The second electron miniband of a nonpolar ZnO/MgZnO superlattice with five layers in 8.5 nm

At zero in-plane momentum, an electron's envelope u(z) has H = −(d/dz) p (d/dz) + V, with p = (38.1/m) meV nm² for a relative mass m. These model layers repeat without end:

layer | material | d (nm) | V (meV) | m
1 | Mg0.3Zn0.7O | 0.5 | 420 | 0.3
2 | ZnO | 4 | 0 | 0.24
3 | Mg0.3Zn0.7O | 0.5 | 420 | 0.3
4 | ZnO | 3 | 0 | 0.24
5 | Mg0.1Zn0.9O | 0.5 | 140 | 0.26

Enclose miniband 2 for all Bloch vectors, in meV.

All bounds are rounded outwards (lower ones down, upper ones up). Widths, gaps and percentages come from the printed bounds.

A free (Neumann) cut lets u jump, so it can only lower the levels. A hard (Dirichlet) one forces u = 0, and can only raise them. Neither leaves any dependence on the Bloch vector. Cutting all five interfaces leaves boxes with levels V + p(jπ/d)², from j = 0 if free and j = 1 if hard. Here p ≈ 127.0, 158.75, 127.0, 158.75, 146.54 and pπ²/d² ≈ 5014, 97.92, 5014, 174.1, 5785. Rounded outwards, the free levels start 0, 0, 97 and the hard ones 98, 175, 392.

Cutting through the middles of layers 1 and 3 leaves two wells.

between layers | lowest free levels ≥ | lowest hard levels ≤
1 and 3 | 32.4, 152.6 | 74.6, 298.8
3 and 1 | 48.0, 212.0 | 97.8, 390.7

Sorted, these put miniband 2 in [48.0, 97.8] and miniband 3 above 152.6, which proves a gap between them.

Each level is certified by a count. A layer's solution with end values u and w gives ⟨H − E⟩ = a(u² + w²) − 2buw, where q = √(|E − V|/p), a = pq cot qd and b = pq/sin qd (hyperbolic if E < V). Adding these forms gives an exact Schur complement, a cyclic matrix in which neighbouring interfaces couple by −b (the last by +b if u is antiperiodic). So the levels below E number Σ ⌊qd/π⌋, over layers with E > V, plus that matrix's negative pivots (Wittrick–Williams).

By Floquet theory the bottom of miniband 2 is the second antiperiodic level. At E = 65.4, with p and q unrounded in the later columns:

layer | E − V | q | qd | a | b
1 | −354.6 | 1.6710 | 0.835 | 310.521 | 226.691
2 | 65.4 | 0.6418 | 2.567 | −157.507 | 187.592
3 | −354.6 | 1.6710 | 0.835 | 310.521 | 226.691
4 | 65.4 | 0.6418 | 1.926 | −37.743 | 108.659
5 | −74.6 | 0.7135 | 0.357 | 305.406 | 286.951

From the interface before layer 1, the diagonal is 615.927, 153.014, 153.014, 272.778, 267.663 and the corner entry 286.951. These rounded entries have pivots 616, 69.6, −353, 418, 0.25, of the same signs as the exact ones, so the count is 0 + 1 = 1 and the bottom is above 65.4.

The top of miniband 2 is the second periodic level. At E = 87.3:

layer | E − V | q | qd | a | b
1 | −332.7 | 1.6185 | 0.809 | 307.17 | 228.26
2 | 87.3 | 0.7416 | 2.966 | −664.56 | 674.91
3 | −332.7 | 1.6185 | 0.809 | 307.17 | 228.26
4 | 87.3 | 0.7416 | 2.225 | −90.22 | 148.32
5 | −52.7 | 0.5997 | 0.300 | 301.81 | 288.73

From the interface before layer 1, the diagonal is 608.98, −357.39, −357.39, 216.95, 211.59 and the corner entry −288.73. These rounded entries have pivots 609, −443, 671, 139, −0.44, of the same signs as the exact ones, so the count is 0 + 2 = 2 and the top is below 87.3.

Bisecting on the same count gives the levels for each choice of cut:

cut at | bottom ≥ | top ≤ | excess over the last row's width | time
every interface | 0 | 175 | 702% | –
every barrier | 48.0 | 97.8 | 128% | 0.3 s
middle of layer 1 only | 64.4 | 87.5 | 5.8% | 70 ms on average
middle of layer 2 only | 50 | 176 | 477% | –
middle of layer 3 only | 56.5 | 90.5 | 56% | –
middle of layer 4 only | 62 | 176 | 422% | –
middle of layer 5 only | 54.4 | 100.2 | 110% | –
no cut | 65.44 | 87.27 | – | 73 ms

The free cut in layer 3 loses about 8.9 at the bottom. Adding γu² just after it and subtracting γu² just before it changes nothing in the uncut crystal, but makes the bound 63.63 at γ = 86, 65.43 at γ = 170 and 63.07 at γ = 340 meV nm. These γ are chosen from the uncut crystal's edge state, as about half, once and twice its p(du/dz)/u ≈ 172 there.

With no cut, the bottom is also at most 65.45 and the top at least 87.26, so the width lies in [21.81, 21.83]. Miniband 1 ends in [49.29, 49.30], so the gap below lies in [16.14, 16.16]. Miniband 3 starts in [175.84, 175.85], so the gap above lies in [88.57, 88.59].